Exact dimer ground states of a spin-½ chain with one dimer and a lone spin per cell

Each cell n ∈ ℤ has spins aₙ, bₙ and cₙ of length ½ (ħ = 1), in that order. With Tₙ = aₙ + bₙ,

H = D + λV, D = Σₙ 0.5 Tₙ², V = Σₙ [cₙ·Tₙ₊₁ + aₙ₊₁·Tₙ + cₙ₊₁·Tₙ].

Singlets on these dimers have energy 0. Bracket the range −λ₋ ≤ λ ≤ λ₊ in which no state is lower.

Bounds are rounded outwards (lower ones down, upper ones up), but values after ≈ are rounded to the nearest. Percentages come from the printed bounds.

If C is a spin, or a sum of spins, outside a dimer of total spin T, and has length at most ℓ, then −r T²/2 ≤ C·T ≤ ℓ T²/2, with r = 1 for ℓ = ½ and ℓ + 1 otherwise, the triplet being the worst case. H ≥ 0 as long as each dimer's term in D pays for its terms in λV.

For λ > 0, the terms of V, grouped by dimer, obey (cₙ₋₁ + aₙ₊₁ + cₙ₊₁)·Tₙ ≥ −(5/2) Tₙ²/2, so λ₊ ≥ 2/5.

Any state with ⟨λV⟩ < 0 wins once |λ| > ⟨D⟩/|⟨V⟩|. Trial states that gained little or nothing are left out. As a product state that repeats every two cells, couple a₂ + c₂ (spin 1) with b₁ to total spin ½, pointing down, so that, for example, ⟨b₁·a₂⟩ = −1/2, ⟨aᶻ₂⟩ = −1/3 and ⟨bᶻ₁⟩ = 1/6; likewise c₁ + a₃ with b₂, pointing up. Per cell this has ⟨D⟩ = 29/36 and ⟨V⟩ = −25/18, so λ₊ ≤ 29/50 ≈ 0.5800. The best state of a finite run, with singlets and unpolarized lone spins elsewhere, gives λ₊ ≤ 0.4568 on c₁…c₃ (total spin ½), 0.4549 on c₁…b₄ (½), 0.4412 on c₁…c₄ (0) and 0.4405 on c₁…b₅ (0). Sharing each term among its copies in a cluster, equally or optimally, gives these lower bounds on λ₊:

best cluster tried of each length | equal shares | optimized | short of 0.4405 by | time
a₁…c₂ | 0.310 | 0.333 | 24% | 0.03 s
c₁…c₃ | 0.287 | 0.3999 | 9.2% | 0.03 s
c₁…a₄ | 0.319 | 0.3999 | 9.2% | 0.04 s
a₁…c₃ | 0.304 | 0.410 | 6.9% | 0.08 s
c₁…c₄ | 0.335 | 0.416 | 5.6% | 0.2 s
c₁…a₅ | 0.366 | 0.416 | 5.6% | 0.6 s
a₁…c₄ | 0.330 | 0.421 | 4.4% | 3 s

So 0.421 ≤ λ₊ ≤ 0.4405. The lower bound comes from the row a₁…c₄, and the upper from the finite run c₁…b₅, by separate certificates that are not printed.

For λ < 0, the terms of −V, grouped by dimer, obey −(cₙ₋₁ + aₙ₊₁ + cₙ₊₁)·Tₙ ≥ −(3/2) Tₙ²/2, so λ₋ ≥ 2/3.

As a product state that repeats every cell, point a₁, b₁, c₁ up. Per cell this has ⟨D⟩ = 1 and ⟨V⟩ = 3/2, so λ₋ ≤ 2/3. So λ₋ = 2/3 exactly.